The transverse-field Ising model on a sawtooth ring of 8 triangles, at Γ = 0.5

With Pauli matrices on 16 sites, H = C − Γ Σ Xᵢ and C = Σ J ZᵢZⱼ over 24 bonds:
J = 1 on the path 1–2–…–16, 1–3, 1–15, 1–16, 3–5, 5–7, 7–9, 9–11, 11–13, 13–15
Bound the lowest energy E₀.

Bounds are rounded outwards (lower ones down, upper ones up), and the values g(b) are rounded down before they are summed. Errors come from the printed bounds.

C is least, −8, in 6562 configurations, such as {1,5,9,13} down, which frustrates 2–3, 3–4, 6–7, 7–8, 10–11, 11–12, 14–15, 15–16. So −8 − 16×0.5 = −16 ≤ E₀ ≤ −8. Give each site half of its bonds' energy, of size at most ½Σ|J|. Xᵢ anticommutes with that, so E₀ ≥ −8×√(0.5² + 1²) − 8×√(0.5² + 2²) ≥ −25.437. That ignores frustration. Sharing out only 0.1C, and bounding the rest by C's minimum, E₀ ≥ −0.9×8 − 8×√(0.5² + 0.1²) − 8×√(0.5² + 0.2²) ≥ −15.588.

No off-diagonal element is positive, so E₀ ≥ min Hψ/ψ over configurations, for any ψ > 0 (Barta). Take ψ = r^(C/2) with r = 0.62. If flipping site i raises C by 2bᵢ, then Hψ/ψ = Σ g(bᵢ) with g(b) = −b/2 − 0.5×0.62ᵇ, which is at least −2.074 at b = 4, −1.193 at 2, −0.5 at 0, −0.301 at −2, −1.384 at −4. The worst configuration at each value of C:
C | configurations | down spins of the worst | Hψ/ψ
−8 | 6562 | {1,5,9,13} | 4g(4) + 12g(0) ≥ −14.296
−4 | 17,488 | {1,4,7,11} | 3g(4) + g(2) + 9g(0) + 3g(−2) ≥ −12.818
0 | 20,440 | {1,5,9} | 3g(4) + 8g(0) + 4g(−2) + g(−4) ≥ −12.81
4 | 13,552 | {1,4,7} | 2g(4) + g(2) + 6g(0) + 5g(−2) + 2g(−4) ≥ −12.614
8 | 5740 | {1,5} | 2g(4) + 5g(0) + 6g(−2) + 3g(−4) ≥ −12.606
12 | 1456 | {1,4} | g(4) + g(2) + 3g(0) + 7g(−2) + 4g(−4) ≥ −12.41
16 | 280 | {1} | g(4) + 2g(0) + 8g(−2) + 5g(−4) ≥ −12.402
20 | 16 | {2} | g(2) + 9g(−2) + 6g(−4) ≥ −12.206
24 | 2 | {} | 8g(−2) + 8g(−4) ≥ −13.48
So Barta's bound is E₀ ≥ −14.296.

The eigenvector certifies −13.33873 ≤ E₀ ≤ −13.33872. It has mean X ≈ 0.75, and weight ≈ 0.85 on the 6562 minima of C. Optimized Barta and Rayleigh bounds, with sizes counted after symmetry, and errors from that upper end relative to the 5.33872 that it gains below −8:
  log ψ ∝ C (1 parameter, 0.1 s): −14.289 (18%) and −13.280 (1.1%)
  a weight per bond (2 parameters): −14.073 (14%) and −13.286 (0.99%)
  + ZᵢZⱼ at distance 2 (5 parameters, 0.2 s): −13.607 (5.0%) and −13.328 (0.20%)
  + all ZᵢZⱼ (12 parameters, 0.3 s): −13.562 (4.2%) and −13.3316 (0.13%)
  + any function of each bᵢ (14 parameters, 0.4 s): −13.422 (1.6%) and −13.3375 (0.023%)
Minimizing ⟨H⟩ subject only to ⟨O†O⟩ ≥ 0 needs no enumeration. It gives −14.633 (24%; 38 moments) with O spanned by 1 and single Paulis, −14.146 (15%; 79 moments) with bond ZZ too and −13.361 (0.42%; 506 moments, 1 s) with all bond strings.

The two simple lower bounds at other fields, each retuned, with wC shared out among the sites and the rest bounded by C's minimum:
Γ | w | anticommutation ≥ | r | Barta ≥ | E₀ ≤
0.25 | 0.05 | −11.80 | 0.52 | −11.08 | −10.48
1 | 0.2 | −23.18 | 0.721 | −21.09 | −19.82
3 | 0.65 | −53.52 | 0.866 | −50.75 | −49.70
10 | 1 | −161.99 | 0.9531 | −161.02 | −160.57